Glauber dynamics of the hard-core gas on the diamond chain

Every site of the diamond chain (each hub site has 4 slanted bonds; each side site has 2 slanted bonds and 1 vertical bond) has a particle (●) or none (○). A configuration's weight has a factor 0 per bond with both ends occupied, 1/5 per particle on hub sites and 2 per particle on side sites. At rate 1 each site is redrawn given the rest. Bound the generator's least nonzero decay rate Δ, for all large periodic systems whose length is a multiple of 6 cells.

All bounds and ranges are rounded outwards (lower limits down, upper ones up). The percentage width comes from the printed bounds.

Dobrushin's bound. A one-site difference between two coupled copies heals at rate 1. It spreads to a neighbour no faster than its influence, the total variation by which it changes that neighbour's law. So Δ ≥ 1 − Σ influence. Throughout, outside neighbours are treated as independent, even if shared or adjacent, which only adds cases. A site's law, as one neighbour (the partner) changes, with one row for each value of its odds:
other neighbours | odds ●:○ without the partner | P(●) if the partner is ●, ○ | influence
hub site, slanted bond:
slanted ●●● | 0:1 | 0, 0 | 0
slanted ○○○ | 1:5 | 0, 1/6 | 1/6
side site, slanted bond:
slanted ●, vertical ● | 0:1 | 0, 0 | 0
slanted ○, vertical ○ | 2:1 | 0, 2/3 | 2/3
side site, vertical bond:
slanted ●● | 0:1 | 0, 0 | 0
slanted ○○ | 2:1 | 0, 2/3 | 2/3
Here weighting hub and side sites 2:1 multiplies each term by the neighbour's weight over the site's, and 1 − max(2·2/3, 4·1/6 + 1·2/3) is −1/3, so it fails.

Pairs. Minus the generator is a sum H of projectors hₓ = 1 − (conditional average over site x), which commute unless adjacent, so H² ≥ H + Σ{h,h′} over bonds. Also {h,h′} ≥ −c(th + h′/t) for any t > 0, with c the two sites' maximal correlation given the rest. The largest distinct values:
bond | their odds without each other | joint weights | c²
slanted | 1:5, 2:1 | [[0,1], [10,5]] | 10²/(1·15·10·6) = 1/9
vertical | 2:1, 2:1 | [[0,2], [2,1]] | 4²/(2·3·2·3) = 4/9
So c ≤ 1/3 on slanted bonds and 2/3 on vertical bonds. Then 1 − max(4·1/3, 2·1/3 + 1·2/3) is −1/3, so it fails.

Clusters. A semidefinite program shares the products in H² among the bonds and the connected sets of k sites, so that each set's Σb{h,h′} + Σah is ≥ 0 for every boundary. Then Δ ≥ 1 − Σa, summed over the sets that contain a site.
k | shapes | boundary cases | Δ ≥ (each a constant) | Δ ≥ (each a depends on the neighbours) | unknowns in the latter | seconds
2 | 2 | 5 | fails (≈ −0.33) | fails (≈ −0.33) | 3 | 0.01
3 | 3 | 20 | 0.3333 | 0.3333 | 15 | 0.02
4 | 3 | 34 | 0.3333 | 0.3333 | 25 | 0.05
5 | 5 | 80 | 0.3333 | 0.3333 | 48 | 0.1
Without the positive products of non-neighbours, k = 5 gives 0.3332.

Upper bound. Δ ≤ ⟨H²⟩/⟨H⟩ for any test function. Take Σεₓuₓ, with u = 1, 0 on ●, ○ and ε having phases in multiples of π/3 whose differences have mean cosine 0 on slanted bonds and −1 on vertical bonds (averaging over the pattern's symmetric images gives every such bond that mean), of size 1:3 on hub and side sites. With dₓ = hₓuₓ, the ratio is 1 + 2Σ_bonds Re(ε*ε′)⟨dd′⟩/Σ_sites |ε|²⟨d²⟩. Each average lies between its extremes over all boundary conditions of a surrounding patch:
patch | ⟨d²⟩ hub | ⟨d²⟩ side | ⟨dd′⟩ slanted | ⟨dd′⟩ vertical | Δ ≤
6 sites (0.02 s) | 0.0066 to 0.0368 | 0.122 to 0.133 | 0.0042 to 0.0214 | 0.0816 to 0.0882 | 0.396
10 sites (0.02 s) | 0.00682 to 0.00879 | 0.1308 to 0.1312 | 0.00436 to 0.00504 | 0.0872 to 0.0875 | 0.3379
14 sites (0.03 s) | 0.00703 to 0.00711 | 0.1308 to 0.1312 | 0.0045 to 0.00454 | 0.0872 to 0.0875 | 0.3374
20 sites (0.8 s) | 0.00705 to 0.007053 | 0.131113 to 0.131122 | 0.004513 to 0.004515 | 0.087409 to 0.087415 | 0.3354
Per cell, the last is 1 + (−18·0.087409)/(0.007053 + 18·0.131122). So 0.3333 ≤ Δ ≤ 0.3354, a width of 0.63% of the upper bound.